Weighted cluster bounds for the Hubbard model on a two-dimensional net with triangles, hexagons and two sites per cell at n = 5/8

Spin-½ electrons move on an infinite two-dimensional lattice with sites A and B in each cell. Each cell's bonds, with the far end's cell offset in brackets, are of three types:
  α: A–B, A–B(1,1)
  β: A–A(0,1)
  γ: B–B(1,1)
Each site has four bonds.

  H = −Σ_bonds t T_ij + Σ_sites U d_i,

with T_ij = Σ_σ (c†_iσ c_jσ + h.c.), n_i = n_i↑ + n_i↓ and d_i = n_i↑ n_i↓. Here t = 1 and U = 6. There are n = 5/8 electrons per site, or 5/4 per cell, and e is the ground-state energy per site. How well do clusters of 2 to 8 sites, and stars, bound e from below?

Bounds are rounded outwards (lower ones down, upper ones up), and levels are rounded down unless marked “about”. Unless stated otherwise, gaps and percentages come from the printed numbers.

Single bonds. Sharing each site's terms equally among its bonds writes H − μ Σ n_i, with μ = −1.6, as a sum of two-site operators h.
  α, 2 per cell (1 = A, 2 = B): h = −T_12 + 1.5(d_1 + d_2) + 0.4(n_1 + n_2). With N = 0 to 4 electrons the lowest levels are 0, −0.6, 1.55 − 0.25√73 ≥ −0.5861, 1.7 and 4.6.
  β, 1 per cell (1 = A, 2 = A): the same h as α.
  γ, 1 per cell (1 = B, 2 = B): the same h as α.
A cell has ⟨Σ n_i⟩ = 1.25, so e ≥ [2 × (−0.6) − 0.6 − 0.6 − 1.6 × 1.25]/2 = −2.2000.

Stars. Give each site its own terms, with μ = 0.2, and half of each of its bonds. Its neighbours then enter through a single orbital 2, with hopping ½√(Σt²).
  A: Σt² = 4 × 1², so h = −T_12 + 6 d_1 − 0.2 n_1, with lowest levels 0, −0.1 − 0.1√101 ≥ −1.1050, −1.6716, 2.7 − 0.1√941 ≥ −0.3676 and 5.6 for N = 0 to 4.
  B: Σt² = 4 × 1², so h = −T_12 + 6 d_1 − 0.2 n_1, with lowest levels 0, −0.1 − 0.1√101 ≥ −1.1050, −1.6716, 2.7 − 0.1√941 ≥ −0.3676 and 5.6 for N = 0 to 4.
So e ≥ [−1.6716 − 1.6716 + 0.2 × 1.25]/2 = −1.5466.

Upper bounds come from trial states. Uncorrelated sites, filled at random so as to minimize just the on-site terms, have energy 0. A Hartree–Fock state in a tripled cell (local spins up to 0.25, hardly any net spin, densities that differ by up to 0.10 on equivalent sites) gives e ≤ −1.0369. Separate strips holding 7/8 of the bonds, in matrix-product states of bond dimension 120, give e ≤ −1.1374. A gap is the distance from a lower bound to −1.1374, relative to the energy 1.1374 gained over the uncorrelated sites.

Anderson's clusters. Averaging a ground state over the lattice's symmetries keeps its energy and gives equivalent terms equal means. So if a cluster operator h has the same total coefficient, for each type of term, as one cell of H − μ Σ n_i, then 2e − 1.25μ = ⟨h⟩, which is at least the lowest level λ of h over all sectors of particle number and Sᶻ. Each bound has its own best μ, and a cluster's means refer to a mixture of the lowest states of h with the right density. Several clusters (I, II, …) may share h, and then their λ add. In equal sharing, each of them counts once for every symmetric copy that it has per cell. The table gives the lower bound on e when each total is shared equally, and when the shares are optimized. Sites are named by position, so B10 is site B of cell (1,0).
row | sites | shape | bonds | largest sector | equal weights | optimized | gap | seconds
(a) | A00 B00 B11; A00 B00 A01 | triangle; path | 2α 1γ; 1α 1β | 9 | −2.2432 | −2.0798 | 83% | 0.1
(b) | A00 B00 A01 B11 | triangle, one dangling site | 2α 1β 1γ | 36 | −1.8510 | −1.8131 | 59% | <0.1
(c) | A00 B00 A01 B01 B11 | triangle, two dangling sites | 3α 1β 1γ | 100 | −1.8320 | −1.7980 | 58% | 0.1
(d) | A00 A01 B01 A02 B12 | triangle, two dangling sites | 2α 2β 1γ | 100 | −1.8062 | −1.7135 | 51% | 0.1
(e) | A00 B00 A01 B01 B11 B12 | two triangles | 4α 1β 2γ | 400 | −1.7564 | −1.7564 | 54% | 0.1
(f) | A00 B00 A01 A11 B11 B22 | two triangles, one dangling site | 4α 1β 2γ | 400 | −1.7380 | −1.5480 | 36% | 0.7
(g) | A00 B00 A01 B01 A11 B11 B12 | two triangles, one dangling site | 5α 1β 2γ | 1225 | −1.7347 | −1.6698 | 47% | 1
(h) | A00 B00 A10 A11 B11 A12 B22 | two triangles, two dangling sites | 4α 2β 2γ | 1225 | −1.6485 | −1.4635 | 29% | 2
(i) | A00 B00 A01 B01 A11 B11 A12 B12 | two triangles, 6-ring | 6α 2β 2γ | 4900 | −1.6623 | −1.6093 | 41% | 9
(j) | A00 B00 A10 A11 B11 A22 B22 B33 | three triangles, one dangling site | 6α 1β 3γ | 4900 | −1.7127 | −1.5118 | 33% | 10
With equal weights (i) and (j) each lose to some smaller cluster. Optimized, (f) with 6 sites beats every equal-weight row.

Number the sites as listed, from 1. Row (a) has bonds α 12 13, γ 23 in I and α 12, β 13 in II. Its optimized weights, at μ = −2.5, round to
  h on I = −1.19(T_12 + T_13)/2 − T_23 + 1.6 d_1 + 5.08(d_2 + d_3)/2 + 0.82 n_1 + 1.92(n_2 + n_3)/2.
  h on II = −0.81 T_12 − T_13 + 3.17 d_1 + 1.23 d_3 + 0.92 d_2 + n_1 + 0.68 n_3 + 0.58 n_2.
With 0, 1, 2, … electrons the lowest levels are about 0.00, −0.555, −0.558, 1.29, 4.02, 7.66, 12.16 on I; 0.00, −0.480, −0.476, 0.48, 1.99, 5.11, 9.84 on II. The proved minima give e ≥ [−0.5580 − 0.4805 − 2.5 × 1.25]/2 ≥ −2.0818. A separate certificate, not shown, has less rounded coefficients, and its own minima over all particle numbers give −2.0798.

Row (d) has bonds α 23 25, β 12 24, γ 35. Its optimized weights, at μ = −0.39, round to
  h = −2(T_23 + T_25)/2 − (T_12 + T_24)/2 − T_35 + 0.24(d_1 + d_4)/2 + 5.76 d_2 + 6(d_3 + d_5)/2 − 0.01(n_1 + n_4)/2 + 0.4 n_2 + 0.39(n_3 + n_5)/2.
The levels are about 0.00, −1.83, −2.920, −2.940, −2.937, −2.84, −2.73, −0.58, 2.68, 6.88, 13.56. The proved minimum gives e ≥ [−2.9396 − 0.39 × 1.25]/2 ≥ −1.7136. A separate certificate with less rounded coefficients gives −1.7135.

Row (f) has bonds α 12 15 45 46, β 13, γ 25 56. Its optimized weights, at μ = −0.1, round to
  h = −0.28 T_12 − 1.19 T_15 − 0.6 T_45 + 0.07 T_46 − T_13 − 0.46 T_25 − 0.54 T_56 + 4.49 d_1 + 1.24 d_3 + 0.27 d_4 + 0.82 d_2 + 4.91 d_5 + 0.27 d_6 − 0.07 n_1 + 0.11 n_3 + 0.06 n_4 − 0.2 n_2 + 0.25 n_5 + 0.05 n_6.
The levels are about 0.00, −1.74, −2.82, −2.970, −2.972, −2.963, −2.81, −2.58, −2.04, −0.54, 1.39, 6.21, 12.40. The proved minimum gives e ≥ [−2.9721 − 0.1 × 1.25]/2 ≥ −1.5486. A separate certificate with less rounded coefficients gives −1.5480.

Row (h) has bonds α 12 15 45 47, β 34 46, γ 25 57. In its certificate, at μ = 0.01, h is the sum over rows of the coefficient times the average of the operators.
operators | equal share | mean at equal shares (uncertified) | optimized coefficient, rounded
T_ij on α bonds, total −2:
  T_12 | 1/4 | 1.24 | 0.08
  T_15 | 1/4 | 1.06 | −0.53
  T_45 | 1/4 | 0.63 | −1.16
  T_47 | 1/4 | 0.96 | −0.39
T_ij on γ bonds, total −1:
  T_25 | 1/2 | 1.02 | −0.6
  T_57 | 1/2 | 0.77 | −0.4
d_i on A, total 6:
  d_1 | 1/4 | 0.06 | 0.26
  d_3, d_6 | 1/2 | 0.01 | 1.07
  d_4 | 1/4 | 0.10 | 4.67
d_i on B, total 6:
  d_2 | 1/3 | 0.04 | 0.44
  d_5 | 1/3 | 0.07 | 4.61
  d_7 | 1/3 | 0.02 | 0.95
n_i on A, total −0.01:
  n_1 | 1/4 | 0.69 | 0.03
  n_3, n_6 | 1/2 | 0.49 | 0.03
  n_4 | 1/4 | 0.77 | −0.07
n_i on B, total −0.01:
  n_2 | 1/3 | 0.67 | 0.02
  n_5 | 1/3 | 0.68 | 0.18
  n_7 | 1/3 | 0.56 | −0.21
The terms that leave no choice add −(T_34 + T_46)/2.
The levels are about 0.00, −1.66, −2.67, −2.84, −2.939, −2.941, −2.89, −2.68, −2.43, −1.94, −1.39, −0.15, 1.33, 6.00, 11.96. The proved minimum gives e ≥ [−2.9410 + 0.01 × 1.25]/2 ≥ −1.4643. A separate certificate with less rounded coefficients gives −1.4635. Equal weights let ⟨T_12⟩ exceed ⟨T_45⟩ by 0.61, and the optimum brings both to about 0.81.

Reweighting (h) gains 0.1850, or 36% of its gap at equal weights. By the unrounded bounds of separate runs, reweighting only T_ij gives 34% of that gain, only d_i gives 30% and only n_i gives 17%. Reweighting all but T_ij gives 33%, all but d_i gives 58% and all but n_i gives 97%.

The gap 0.3261 of (h) splits among the terms of H by the difference of their uncertified means:
term | coefficient per site | mean in the bound | in the best trial state | part of the gap
T_ij on α bonds | −1 | 0.811 | 0.822 | −0.011
T_ij on β bonds | −0.5 | 0.870 | 0.305 | 0.283
T_ij on γ bonds | −0.5 | 0.868 | 0.712 | 0.078
d_i on A | 3 | 0.037 | 0.024 | −0.039
d_i on B | 3 | 0.035 | 0.040 | 0.015

Result: −1.4635 ≤ e ≤ −1.1374, a gap of 29%. The lower bound comes from the separate certificate for row (h). The best mean-field energy found, −1.0369, is too high by 0.1005 to 0.4266.